Ground-state bootstrap of an anharmonic well in a magnetic field

A spinless particle of unit mass and charge moves in ℝ³, with ħ = 1, in a uniform field B = 3 along z. H = ½(p − A)² + V, with A = ½B(−y, x, 0) and
  V = (x² − 1)² + y² + 0.5x²y² + 0.25(z − x/2)².
Bound the ground energy E₀ on both sides.

Bounds, including those on trial energies, are rounded outwards (lower ones down, upper ones up). Widths, growth factors and percentages come from the printed numbers, and keep two significant digits.

Expanded,
  H = 0.5p_x² + 0.5p_y² + 0.5p_z² − 1.5xp_y + 1.5yp_x + x⁴ + 0.5x²y² − 0.8125x² − 0.25xz + 2.125y² + 0.25z² + 1.
Means are averaged over the symmetries y → −y with complex conjugation; (x, y, z) → (−x, −y, −z). The equations of motion are
  i[H, x] = p_x + 1.5y
  i[H, y] = p_y − 1.5x
  i[H, z] = p_z
  i[H, p_x] = 1.5p_y − 4x³ − xy² + 1.625x + 0.25z
  i[H, p_y] = −1.5p_x − x²y − 4.25y
  i[H, p_z] = 0.25x − 0.5z
and stationarity gives
  O = xy: ⟨xp_y⟩ + ⟨yp_x⟩ − 1.5⟨x²⟩ + 1.5⟨y²⟩ = 0
  O = xp_x: ⟨p_x²⟩ + 1.5⟨xp_y⟩ + 1.5⟨yp_x⟩ − 4⟨x⁴⟩ − ⟨x²y²⟩ + 1.625⟨x²⟩ + 0.25⟨xz⟩ = 0
  O = yp_y: ⟨p_y²⟩ − 1.5⟨xp_y⟩ − 1.5⟨yp_x⟩ − ⟨x²y²⟩ − 4.25⟨y²⟩ = 0
  O = zp_z: ⟨p_z²⟩ + 0.25⟨xz⟩ − 0.5⟨z²⟩ = 0
No operator lowers the ground energy, so ⟨O†[H, O]⟩ ≥ 0:
  O = x − iy: −⟨xp_y⟩ + ⟨yp_x⟩ + 1.5⟨x²⟩ + 1.5⟨y²⟩ + 1 ≥ 0
  O = p_x + ip_y: (−24⟨p_x²⟩ − 24⟨p_y²⟩ + 64⟨x³p_y⟩ − 16⟨x²yp_x⟩ + 16⟨xy²p_y⟩ − 26⟨xp_y⟩ − 68⟨yp_x⟩ − 4⟨zp_y⟩ + 104⟨x²⟩ + 8⟨y²⟩ + 21)/16 ≥ 0
  O = p_x − ip_y: (24⟨p_x²⟩ + 24⟨p_y²⟩ − 64⟨x³p_y⟩ + 16⟨x²yp_x⟩ − 16⟨xy²p_y⟩ + 26⟨xp_y⟩ + 68⟨yp_x⟩ + 4⟨zp_y⟩ + 104⟨x²⟩ + 8⟨y²⟩ + 21)/16 ≥ 0
  O = p_x − ix: (−16⟨p_x²⟩ + 24⟨xp_y⟩ − 24⟨yp_x⟩ − 64⟨x⁴⟩ − 16⟨x²y²⟩ + 122⟨x²⟩ + 4⟨xz⟩ + 8⟨y²⟩ − 5)/16 ≥ 0
  O = p_z − iz: −⟨p_z²⟩ + 0.25⟨xz⟩ − 0.5⟨z²⟩ + 0.75 ≥ 0
Products of x and p are Weyl-ordered.

The lowest Landau level and V ≥ 0 give E₀ ≥ 1.5. With mixed moments, H equals 2 + 0.5x²y² + Σ v†Gv, where the positive pivots of G's Gaussian elimination show that it is a sum of squares:
  v = (x², 1), G = [1, −1.01625; −1.01625, 1.069], pivots ≈ 1.0, 0.036
    v†Gv = x⁴ − 2.0325x² + 1.069
  v = (ip_z, p_y, ip_x, z, iy, x), G = [0.5, −0.032, 0, 0.342, 0, −0.101; −0.032, 0.5, −0.433, 0, −0.995, −0.75; 0, −0.433, 0.5, −0.052, 0.75, 0.732; 0.342, 0, −0.052, 0.25, −0.014, −0.125; 0, −0.995, 0.75, −0.014, 2.125, 1.44; −0.101, −0.75, 0.732, −0.125, 1.44, 1.22], pivots ≈ 0.50, 0.50, 0.12, 0.0063, 0.029, 0.0043
    v†Gv = 0.5p_x² + 0.5p_y² + 0.5p_z² − 1.5xp_y + 1.5yp_x + 1.22x² − 0.25xz + 2.125y² + 0.25z² − 2.069
So E₀ ≥ 2.

By themselves, squares O†O with O above weight 2 add nothing, since their leading terms can't cancel. They count in the rows that impose both ⟨O†O⟩ ≥ 0 and ⟨O†[H, O]⟩ ≥ 0. The weights are 1 for x and y and 2 for z and each momentum. The table has the least and greatest ⟨H⟩ that the constraints allow, for all O up to a weight, from exactly checked semidefinite duals. The width between them is relative to E₀ − min V ≈ 2.74.

constraints | free moments | lower | upper | width | seconds
squares only | 15 | 2.05 | none | — | 0.08
both, weight 2 | 10 | 2.05 | 2.887 | 0.31 | 0.09
both, weight 3 | 34 | 2.709 | 2.86 | 0.055 | 0.2
both, weight 4 | 64 | 2.743209 | 2.74408 | 3.2×10⁻⁴ | 2
both, weight 5 | 146 | 2.74326256 | 2.74326362 | 3.9×10⁻⁷ | 21

A trial state with 24 oscillator states a mode gives E₀ ≤ 2.74326280. With constraints left out at weight 4, each bound's distance from the opposite end of the best interval, [2.74326256, 2.74326280], grows by the factor in brackets:

restriction | lower | upper
momenta appear in no product | 2.653 (×1700) | 2.86 (×140)
no product of two momenta | 2.7407 (×48) | 2.795 (×63)
no O above weight 2 mixes variables | 2.682 (×1100) | 2.816 (×89)
⟨O†[H, O]⟩ ≥ 0 only to weight 3, stationarity kept | 2.709 (×640) | 2.86 (×140)
⟨O†O⟩ only to weight 3 | 2.7421 (×22) | 2.791 (×58)

With ⟨H⟩ at most the trial state's energy, the constraints bound other means, beside uncertified values.

mean of | certified at weight 4 | an optimum with squares only
L = xp_y − yp_x | [0.2743, 0.2763] | 0.91
x² + y² | [0.70022, 0.70118] | 1.19
x² − y² | [0.31791, 0.31870] | 0.84
(x² + y²)² | [0.8870, 0.8889] | not fixed

The trial states (x + iy)ᵐ exp(−(x² + y²)/4v − z²/2.84) have energies
  m = 0: 0.25/v + 38441/28400 + 1.3125v + 3.5v² ≤ 2.889 at v = 0.28
  m = 1: 0.5/v − 4159/28400 + 2.625v + 10.5v² ≤ 3.167 at v = 0.25
At B = 0, weight 4 and a trial state put the ground energy in [2.038566, 2.038622], so the diamagnetic shift is in [0.7046405, 0.7046968]. Keeping the zero-field state adds B²⟨x² + y²⟩/8 ≈ 0.958, which is 36% above the shift's upper bound. In other fields, at weight 4:

B | E₀ | ⟨xp_y − yp_x⟩
1.5 | [2.24334, 2.24364] | [0.0750, 0.0757]
4.5 | [3.360, 3.376] | [0.75, 0.91]
6 | [4.006, 4.017] | [1.53, 1.73]